Relaxation rate of the Fredrickson–Andersen chain with a softened constraint

In equilibrium the sites of an infinite chain independently hold 0 or 1, with probabilities 1/9 and 8/9. Site i is redrawn at rate 1 if at least one of the sets {i − 1} and {i + 1} holds only 1's, and at rate 1/10 otherwise. Bound the generator's gap Δ.

All bounds are rounded outwards (lower ones down, upper ones up). The percentage width comes from the printed bounds, as does the percentage after “at least”, which is rounded down.

Minus the generator is H = Σhᵢ, where hᵢ = g(1 − average over site i), and the rate g depends on the context, which is written with a dot for that site. Comparison with independent sites gives Δ ≥ 1/10.

On 2 free sites (in parentheses) between fixed ones, the nonzero blocks of H are
0(00,01,10,11)0: [[16,−8,−8,0], [−1,81,0,−80], [−1,0,81,−80], [0,−10,−10,20]]/90, characteristic polynomial x(10x − 9)(10x² − 13x + 2), eigenvalues 0, (13 − √89)/20, 9/10, (13 + √89)/20
0(00,01,10,11)1 (and 1 more with this spectrum): [[88,−80,−8,0], [−10,90,0,−80], [−1,0,81,−80], [0,−10,−10,20]]/90, characteristic polynomial x(x − 1)(10x² − 21x + 10), eigenvalues 0, (21 − √41)/20, 1, (21 + √41)/20
1(00,01,10,11)1: [[16,−8,−8,0], [−1,9,0,−8], [−1,0,9,−8], [0,−1,−1,2]]/9, eigenvalues 0, 1 (×2), 2

On 3 free sites, the slowest blocks of H are
0(000,001,010,011,100,101,110,111)0: [[24,−8,−8,0,−8,0,0,0], [−1,89,0,−80,0,−8,0,0], [−1,0,161,−80,0,0,−80,0], [0,−10,−10,100,0,0,0,−80], [−1,0,0,0,89,−8,−80,0], [0,−1,0,0,−1,82,0,−80], [0,0,−10,0,−10,0,100,−80], [0,0,0,−10,0,−10,−10,30]]/90, characteristic polynomial x(x − 1)(10x² − 21x + 10)(4500x⁴ − 19800x³ + 28665x² − 15549x + 2446), eigenvalues 0, 0.263, (21 − √41)/20, 0.763, 1, …
0(000,001,010,011,100,101,110,111)1 (and 1 more with this spectrum): [[96,−80,−8,0,−8,0,0,0], [−10,98,0,−80,0,−8,0,0], [−1,0,161,−80,0,0,−80,0], [0,−10,−10,100,0,0,0,−80], [−1,0,0,0,161,−80,−80,0], [0,−1,0,0,−10,91,0,−80], [0,0,−10,0,−10,0,100,−80], [0,0,0,−10,0,−10,−10,30]]/90, eigenvalues 0, 0.658, 0.955, 1, 1.14, …

A short certificate, checked exactly, is M = {h₁,h₂} + ΣᵢΣ_P aᵢ(P) g(P) Pᵢ ≥ 0, where h = Σg(P) P, with one projector P for each context:
context | g | a₁, a₂ | g − Σa
0·0 | 1/10 | 0, −0.15 | 0.25
0·1 | 1 | 0.8, −0.05 | 0.25
1·0 | 1 | 0, 0.75 | 0.25
1·1 | 1 | 0.4, 0.35 | 0.25
The anticommutators have total weight 1 at distance 1, as in H², and farther terms commute and have products ≥ 0. So the translates of M add up to at most H² − 0.25H, and Δ ≥ 0.25.

Upper bounds. A test function Σₓe^(ikx)uₓ gives Δ ≤ f/S, its Dirichlet form over its variance, per site. Below, [w] is 1 where the string w occurs and 0 elsewhere. For u = [101] at k = π, f sums probability × rate × |change|² over one direction of each move that contributes: 00(1→0)01 64/59049 × 1/90 × 1; 10(1→0)00 64/59049 × 1/90 × 1; 10(1→0)01 512/59049 × 1/90 × 4; 10(1→0)1 512/6561 × 1/9 × 1; 1(1→0)01 512/6561 × 1/9 × 1; 1(1→0)1 512/729 × 1/9 × 1. S is the Fourier sum of the covariances at all distances, and both come from unrounded values. The best few distinct bounds from each length of string, with k the best multiple of π/2 or π/3 for each u:
u | mean | covariance at distance 0, 1, … | k | S | f | Δ ≤
[0] | 1/9 | 8/81 | 0 | 8/81 | 356/3645 | 89/90
[01] | 8/81 | 584/6561, −64/6561 | π | 712/6561 | 3844/32805 | 961/890
[11] | 64/81 | 1088/6561, 512/6561 | 0 | 704/2187 | 2176/6561 | 34/33
[101] | 64/729 | 0.0801, −0.00771, 0.000963 | π | 0.0974 | 0.0958 | 0.984
[111] | 512/729 | 0.209, 0.131, 0.0617 | 0 | 315904/531441 | 337408/531441 | 659/617
[1111] | 4096/6561 | 0.235, 0.165, 0.104, 0.0487 | 0 | 0.869 | 0.964 | 1.11
[11111] | 0.555 | 0.247, 0.185, 0.131, 0.0818, … | 0 | 1.12 | 1.29 | 1.16
[111111] | 0.493 | 0.250, 0.195, 0.146, 0.103, … | 0 | 1.33 | 1.59 | 1.20
Optimizing u on 2, 3, 7, 9 sites (2, 4, 64, 256 parameters, 0.8 s) gives Δ ≤ 0.983, 0.960, 0.94722, 0.947186 at k = 0.

Lower bounds. Let εₘ be the least nonzero level of m consecutive terms with the worst fixed boundary. Terms more than 1 apart commute, so their products are ≥ 0, and ‖h‖ ≤ 1. Squaring the block and adding its translates, as Knabe did, then gives Δ ≥ (mεₘ − 1)/(m − 1). Gosset and Mozgunov's weights j(m + 1 − j) on the terms give (75/77)(ε₈ − 1/15) at m = 8. More flexibly, a semidefinite program makes Σᵢⱼhᵢhⱼ/(m − |i − j|) − γΣhᵢ/m + Y⊗1 − 1⊗Y ≥ 0 on the block, where Y acts on the excited states of m − 1 terms, within each class of strings that they connect. Over all translates Y cancels and only distant products are missing, so H² ≥ γH and Δ ≥ γ.
m | largest matrix | εₘ ≥ | that boundary | Knabe | Gosset–Mozgunov | unknowns in Y | γ | seconds
2 | 4 | 0.1783 | 0…0 | none | none | 4 | 0.256 | 0.02
3 | 8 | 0.2631 | 0…0 | none | none | 24 | 0.438 | 0.03
4 | 16 | 0.3499 | 0…0 | 0.1332 | 0.178 | 112 | 0.615 | 0.06
5 | 32 | 0.4373 | 0…0 | 0.296 | 0.322 | 480 | 0.792 | 0.2
6 | 64 | 0.5247 | 0…0 | 0.429 | 0.433 | 1984 | 0.94629 | 3
7 | 128 | 0.6096 | 0…0 | 0.544 | 0.526 | 8064 | 0.947098 | 79
8 | 256 | 0.6290 | 0…0 | 0.576 | 0.547 | – | not run | 0.1

What mattered at m = 6. Each version of that inequality is limited by a worst block state (uncertified), whose products at distance 0, 1, … add up to about the best γ, in units of its energy. With Y = 0 it has 22, 20, 8, 8, 20, 22% of its energy on successive terms, whereas Y forces equal shares.
version | % of its energy in the leading contexts | products by distance | γ
Y = 0 | 0·1: 41, 1·0: 41, 0·0: 17, 1·1: 1 | 0.842, −0.288, 0.043, 0.008, 0.001, 0.0002 | 0.605
no products beyond distance 1 | 0·0: 98, 0·1: 1, 1·0: 1 | 0.123, 0.133 | 0.256
full | 1·1: 48, 0·1: 24, 1·0: 24, 0·0: 4 | 0.960, −0.108, 0.063, 0.022, 0.007, 0.003 | 0.94629

So 0.947098 ≤ Δ ≤ 0.947186, a width of 0.0093% of the upper bound. The level ε₈ ≤ 0.6291, with 19, 19, 9, 3, 3, 9, 19, 19% of its energy on successive terms, lies at least 33% below Δ: the ends put it inside the bulk gap.